24 electrons with spin and two valleys in a two-dimensional parabolic dot

N = 24 electrons with spin and two valleys have H = Σ½(pᵢ² + rᵢ²) + ΣV(rᵢⱼ) on ℝ², in oscillator units, with V = 4/r for each of 276 pair distances r. E is the ground-state energy.

Bounds are rounded outwards (lower ones down, upper ones up), and the constants in the Onsager bound in the safe direction. Gaps come from the printed numbers.

Filling shells gives 4 × 1 + 8 × 2 + 12 × 3 = 56 for V = 0, of which 55 is internal. Keeping fractions x of the internal kinetic energy and y of the trap leaves 55√(xy).

Tangent: convexity in r² gives 1/r ≥ 3/(2 × 4.65) − r²/(2 × 4.65³). Over 276 pairs that uses 24 × 4/4.65³ = 0.95480 of the trap, so E ≥ 1 + 55√0.04520 + 1656/4.65, at least 368.82.

Pairs: give them 0.9 of the kinetic energy and 0.99 of the trap, as 1.8p²/24 + 0.99r²/48 + 4/r each. Its levels are certified to be at least 1.3739 if even and 1.3775 if odd, and the Young diagram [4⁶] allows the most even pairs, (276 − 24)/2 = 126. So E ≥ 1 + 55√(0.1 × 0.01) + 126 × 1.3739 + 150 × 1.3775 ≥ 382.47. Giving them everything, as Hall and Post do, yields 383.11, which is better.

Onsager: centre a countercharge 24 on the centre of mass, ρ = 0, with surface density ∝ √(6.2² − ρ²). In the plane its potential is at least 18π(1 − ρ²/76.88)/6.2, and its self-energy is 172.8π/6.2. Spreading each electron on a sphere of radius 6.2/√72 costs at most √72/6.2. As field energy is positive, ΣV + 0.9490898 × ½Σρᵢ² ≥ 4 × (131.33884 − 32.84626) up to rounding, so E ≥ 1 + 55√0.0509102 + 393.97032, at least 407.38.

From above, take the closed-shell determinant at internal frequency Ω. By relative quanta q, with 1/r in units of √(πΩ/2):
q | pairs | ⟨1/r⟩ | product
0 | 261/4 | 1 | 65.25000
1 | 105 | 1/2 | 52.50000
2 | 99/2 | 1/2 | 24.75000
3 | 45 | 3/8 | 16.87500
4 | 45/4 | 3/8 | 4.21875
The sum is 163.59375, so the energy is 1 + 27.5(Ω + 1/Ω) + 820.13744√Ω, and Ω = 0.16 gives E ≤ 505.33.

Relative to the shift 505.33 − 56, the gaps are 30% for the tangent, 27% for pairs and 22% for Onsager, so 407.38 ≤ E ≤ 505.33.

For other N:
N | free | tangent point | tangent bound | radius | Onsager | Ω | upper
12 | 20 | 3.7 | 112.37 | 4.95 | 112.26 | 0.18 | 154.40
23 | 53 | 4.6 | 343.17 | 6.1 | 377.14 | 0.16 | 470.25
25 | 60 | 4.7 | 395.30 | 6.25 | 438.94 | 0.16 | 541.99
48 | 160 | 5.85 | 1190.10 | 7.75 | 1411.51 | 0.14 | 1636.97